Sharing the kinetic energy among the terms of the potential −0.5/r + 0.25r + r⁶

In the continuum in three dimensions, H = −∇² + V(r) (ħ = 1, mass ½), with V(r) = −0.5/r + 0.25r + r⁶. Bound the lowest level E for ℓ = 0, ℓ = 2 and ℓ = 4 by splitting H into three one-term problems. Errors, in brackets, are relative to the kinetic energy.

Bounds are rounded outwards (lower ones down, upper ones up), and the scaled levels ε are rounded down. Errors come from the printed numbers.

Give each term a share x of T = −∇². The lowest level of a sum is at least the sum of the lowest levels, which by scaling are 0.25ε/x for −0.5/r, 0.25^(2/3) x^(1/3) ε for 0.25r and x^(3/4) ε for r⁶. Each ε is the level for coefficients of unit size. It depends on λ, where the centrifugal term is (λ² − ¼)/r². For −1/r, ε = −1/(1 + 2λ)². Validated node counts bound ε from below in the other cases. The best shares make ⟨T⟩ equal in the pieces' own ground states. Next, λ²/r² can have its own shares y, so that a piece's kinetic part is proportional to x(−d²/dr² − 1/(4r²)) + yλ²/r², and its own λ is λ√(y/x). The best y make the pieces agree on ⟨1/r²⟩ too. Moments are uncertified, as is a piece's slack, which is its energy in the true state minus its lowest level. Errors are measured from the middle of the true level's interval.

For ℓ = 0, λ = 0.5, and the true level has 3.7344 < E < 3.7345, ⟨T⟩ ≈ 3.40 and ⟨1/r²⟩ ≈ 4.19. With ε = −0.25, 2.3381 and 4.33859, equal shares give −0.188 + 0.643 + 1.903, or E ≥ 2.35 (41%), and ⟨T⟩ ≈ 0.563, 0.643 and 4.28. Shares 0.136, 0.0274 and 0.8366 give −0.460 + 0.280 + 3.795, or E ≥ 3.61 (3.7%), with ⟨T⟩ ≈ 3.38, 3.40 and 3.40, and ⟨1/r²⟩ ≈ 6.76, 4.91 and 3.87. With both kinds of share:
term | x | y | own λ | ε | level | ⟨1/r²⟩ | share of slack
−0.5/r | 0.058 | 0.274 | 1.0868 | −0.0992935 | −0.4280 | 4.28 | 82%
0.25r | 0.024 | 0.0358 | 0.61067 | 2.46104 | 0.2817 | 4.29 | 9%
r⁶ | 0.918 | 0.6902 | 0.43355 | 4.09487 | 3.8404 | 4.28 | 9%
This sums to E ≥ 3.694 (1.2%), so y removes 67% of the error. The radial function exp(−½(r/b)²) has ⟨H⟩ ≈ 1.5/b² − 0.56419/b + 0.282095b + 13.125b⁶. At b = 0.651 that is 3.539 − 0.867 + 0.184 + 0.999, so E ≤ 3.86 (3.7%). The radial function exp(−½(r/b)^2.5) has ⟨H⟩ ≈ 2.11387/b² − 0.633996/b + 0.243287b + 4.0483b⁶. At b = 0.788 that is 3.4043 − 0.8046 + 0.1917 + 0.9692, so E ≤ 3.761 (0.78%).

For ℓ = 2, λ = 2.5, and the true level has 13.13251 < E < 13.13252, ⟨T⟩ ≈ 10.1 and ⟨1/r²⟩ ≈ 1.06. With ε = −1/36, 4.24818 and 13.3541, equal shares give −0.02 + 1.17 + 5.86, or E ≥ 7.0 (61%), and ⟨T⟩ ≈ 0.0625, 1.17 and 13.2. Shares 0.0262, 0.0131 and 0.9607 give −0.2651 + 0.3974 + 12.9585, or E ≥ 13.090 (0.42%), with ⟨T⟩ ≈ 10.1, 10.1 and 10.1, and ⟨1/r²⟩ ≈ 1.35, 1.20 and 1.06. With both kinds of share:
term | x | y | own λ | ε | level | ⟨1/r²⟩
−0.5/r | 0.0051 | 0.0347 | 6.5211 | −0.00507145 | −0.24860 | 1.06
0.25r | 0.0074 | 0.0164 | 3.7217 | 5.22028 | 0.40371 | 1.06
r⁶ | 0.9875 | 0.9489 | 2.4507 | 13.0967 | 12.97373 | 1.06
This sums to E ≥ 13.1288 (0.037%), so y removes 91% of the error. The radial function r² exp(−½(r/b)^2.7) has ⟨H⟩ ≈ 6.40561/b² − 0.392262/b + 0.339965b + 12.8216b⁶. At b = 0.795 that is 10.1351 − 0.4934 + 0.2703 + 3.2370, so E ≤ 13.149 (0.16%).

For ℓ = 4, λ = 4.5, and the true level has 24.94186 < E < 24.94187, ⟨T⟩ ≈ 18.9 and ⟨1/r²⟩ ≈ 0.718. With ε = −0.01, 5.79442 and 25.0415, equal shares give −0.01 + 1.59 + 10.99, or E ≥ 12.5 (66%), and ⟨T⟩ ≈ 0.0225, 1.59 and 24.7. Shares 0.0115, 0.00818 and 0.98032 give −0.2174 + 0.4633 + 24.6710, or E ≥ 24.916 (0.14%), with ⟨T⟩ ≈ 18.9, 18.9 and 18.9, and ⟨1/r²⟩ ≈ 0.840, 0.781 and 0.716. With both kinds of share:
term | x | y | own λ | ε | level | ⟨1/r²⟩
−0.5/r | 0.0019 | 0.0137 | 12.084 | −0.00157882 | −0.20774 | 0.719
0.25r | 0.004 | 0.00957 | 6.9605 | 7.45095 | 0.46938 | 0.718
r⁶ | 0.9941 | 0.97673 | 4.4605 | 24.7886 | 24.67883 | 0.718
This sums to E ≥ 24.9404 (0.0078%), so y removes 94% of the error. The radial function r⁴ exp(−½(r/b)^2.8) has ⟨H⟩ ≈ 11.8933/b² − 0.327815/b + 0.39569b + 24.70615b⁶. At b = 0.794 that is 18.86520 − 0.41287 + 0.31418 + 6.19053, so E ≤ 24.958 (0.085%).